A correlation in the three-state Potts ferromagnet on the square-kagome lattice

The infinite square-kagome lattice has sites A to F in each cell (x,y). The bonds are A–B, A–C, A–D, A–F(0,−1), B–C(1,0), B–E, B–F(0,−1), C–D, C–E(−1,0), D–E, D–F, E–F and their translates, where a bare letter means cell 0. Each site has one of the colours a, b, c, and δᵢⱼ is 1 for equal colours and 0 otherwise. The Boltzmann weight has a factor (3/2)^δᵢⱼ for each bond. Bound ⟨δᵢⱼ⟩ on sites B and F(0,−1), averaged over the lattice's symmetries, in any periodic Gibbs state.

Bounds are rounded outwards (lower ones down, upper ones up), and the gaps between them come from the printed numbers.

Averaging over lattice symmetries and permuting the colours keeps a state Gibbs. In a Gibbs state any finite set of free sites has Boltzmann probabilities given its boundary (the Dobrushin–Lanford–Ruelle equations), but the boundary's distribution is unknown. So any quantity's average lies between its least and greatest conditional mean, and terms that average to zero by symmetry may be added to it first. The tables give these conditional means, with one boundary state for each distinct row of means, and in each ⟨X⟩ is the wanted average.

Let site 0 = A be free, with the boundary 1 = B, 2 = C, 3 = D, 4 = F(0,−1). Take X = (δ₀₂ + δ₀₄)/2 and Y = (δ₁₄ + δ₂₃)/2. By symmetry ⟨X⟩ = ⟨Y⟩.
boundary | odds a:b:c | X | Y | X + (1/7)(X − Y) | X + (2/5)(X − Y)
aaaa | 81:16:16 | 81/113 | 1 | 0.676 | 0.604
aaab | 27:12:8 | 39/94 | 1/2 | 0.403 | 0.381
aaba | 27:12:8 | 27/47 | 1/2 | 0.585 | 142/235
aabb | 9:9:4 | 9/22 | 0 | 0.468 | 0.573
aabc | 3:2:2 | 5/14 | 0 | 0.408 | 0.500
abac | 3:2:2 | 2/7 | 0 | 0.327 | 0.400
abba | 9:9:4 | 9/22 | 1 | 25/77 | 0.173
abbc | 2:3:2 | 5/14 | 1/2 | 0.337 | 0.300
abcb | 2:3:2 | 3/7 | 0 | 0.490 | 0.600
X + (1/7)(X − Y) is least at abba, so ⟨X⟩ ≥ 25/77. X + (2/5)(X − Y) is greatest at aaba, so ⟨X⟩ ≤ 142/235.

Let site 0 = C be free, with the boundary 1 = A, 2 = B(−1,0), 3 = D, 4 = E(−1,0). Take X = (δ₀₁ + δ₀₂ + δ₀₃ + δ₀₄)/4.
boundary | odds a:b:c | X
aaaa | 81:16:16 | 81/113
aaab | 27:12:8 | 93/188
aabb | 9:9:4 | 9/22
aabc | 3:2:2 | 5/14
X is least at aabc, so ⟨X⟩ ≥ 5/14. X is greatest at aaaa, so ⟨X⟩ ≤ 81/113.

Let sites 0 = A and 1 = C be free, with the boundary 2 = B, 3 = D, 4 = F(0,−1), 5 = B(−1,0), 6 = E(−1,0). Take X = δ₀₁, Y = (δ₀₄ + δ₁₃ + δ₁₅ + δ₁₆ + δ₂₄)/5, V = δ₁₃ and W = δ₂₄. By symmetry ⟨X⟩ = ⟨Y⟩, ⟨X⟩ = ⟨V⟩ and ⟨X⟩ = ⟨W⟩.
boundary | X | Y | V | W | X − (10/53)(X − Y) + (8/53)(X − V) + (1/43)(X − W) | X + (9/25)(X − Y) + (27/109)(X − V) − (1/26)(X − W)
aaaaa | 0.5644 | 0.7359 | 0.6698 | 1 | 0.571 | 0.493
aaaab | 51/103 | 0.5952 | 0.5197 | 1 | 0.499 | 0.472
aaabb | 21/50 | 0.575 | 339/950 | 1 | 0.445 | 0.402
aaabc | 3/7 | 113/215 | 113/301 | 1 | 0.442 | 0.429
aabaa | 51/103 | 0.4467 | 0.6484 | 0 | 0.474 | 0.456
aabab | 7/15 | 0.3214 | 47/95 | 0 | 0.446 | 0.4941
aabac | 387/851 | 270/851 | 423/851 | 0 | 0.433 | 0.476
aabbb | 62/141 | 226/705 | 1/3 | 0 | 0.444 | 0.492
aabbc | 3/7 | 5/19 | 47/133 | 0 | 0.419 | 0.490
aabcc | 9/22 | 129/418 | 141/418 | 0 | 0.4105 | 0.447
abaaa | 7/15 | 0.5586 | 88/285 | 1 | 0.495 | 0.493
abaab | 62/141 | 386/705 | 22/47 | 1 | 0.443 | 0.415
abaac | 3/7 | 47/95 | 44/133 | 1 | 0.443 | 0.451
ababb | 21/50 | 631/950 | 297/475 | 1 | 0.422 | 0.304
ababc | 9/22 | 0.540 | 9/19 | 1 | 0.4103 | 0.369
abacc | 162/415 | 0.537 | 132/415 | 1 | 0.415 | 0.379
abbaa | 62/141 | 49/141 | 1/3 | 0 | 0.449 | 0.482
abbab | 7/15 | 0.359 | 47/95 | 0 | 0.453 | 0.481
abbac | 3/7 | 28/95 | 47/133 | 0 | 0.425 | 0.479
abbbb | 51/103 | 0.493 | 0.648 | 0 | 0.483 | 0.439
abbbc | 387/851 | 0.357 | 423/851 | 0 | 0.441 | 0.462
abbcc | 9/22 | 0.343 | 141/418 | 0 | 0.417 | 0.435
abcaa | 3/7 | 6/19 | 6/19 | 0 | 0.434 | 0.481
abcab | 3/7 | 6/19 | 9/19 | 0 | 0.4104 | 0.442
abcac | 3/7 | 4/15 | 1/3 | 0 | 0.422 | 0.494
abcbb | 3/7 | 0.4392 | 27/43 | 0 | 0.4105 | 0.359
abcbc | 3/7 | 212/665 | 9/19 | 0 | 0.411 | 0.440
abccc | 3/7 | 43/133 | 6/19 | 0 | 0.436 | 0.478
X − (10/53)(X − Y) + (8/53)(X − V) + (1/43)(X − W) is least at ababc, so ⟨X⟩ ≥ 0.4103. X + (9/25)(X − Y) + (27/109)(X − V) − (1/26)(X − W) is greatest at aabab, so ⟨X⟩ ≤ 0.4941.

Using every such identity gives a linear program for the boundary states' probabilities. Each row below adds one set of free sites, which replaces any that it contains. Gaps are relative to |⟨δᵢⱼ⟩ − 1/3|, the distance from random states, which is 0.116 at the last row's midpoint.
region added | unknowns | ⟨δᵢⱼ⟩ ≥ | ⟨δᵢⱼ⟩ ≤ | gap | time
each single site | 18 | 0.357 | 0.591 | 202% | 0.01 s
A, C | 41 | 0.415 | 0.492 | 66% | 0.02 s
A, B | 66 | 0.422 | 0.486 | 55% | 0.05 s
A, B, D | 66 | 0.422 | 0.486 | 55% | 0.04 s
B(−1,0), A, C | 95 | 0.427 | 0.475 | 41% | 0.06 s
A, B, D, E | 76 | 0.427 | 0.475 | 41% | 0.04 s
A, B, C, D, E | 95 | 0.430 | 0.468 | 33% | 0.1 s
A, B, C, D, E, C(1,0) | 114 | 0.431 | 0.467 | 31% | 0.7 s

In row 7, the range is [0.420, 0.498] from one region and its own symmetries alone, the same with identities between single sites and [0.430, 0.468] with those between pairs. With the weight (3/2)^(δᵢⱼ) changed to w^(δᵢⱼ), row 7 gives [0.364, 0.367] at w = 8/7, [0.385, 0.394] at w = 5/4, [0.494, 0.656] at w = 2 and [0.562, 0.920] at w = 3.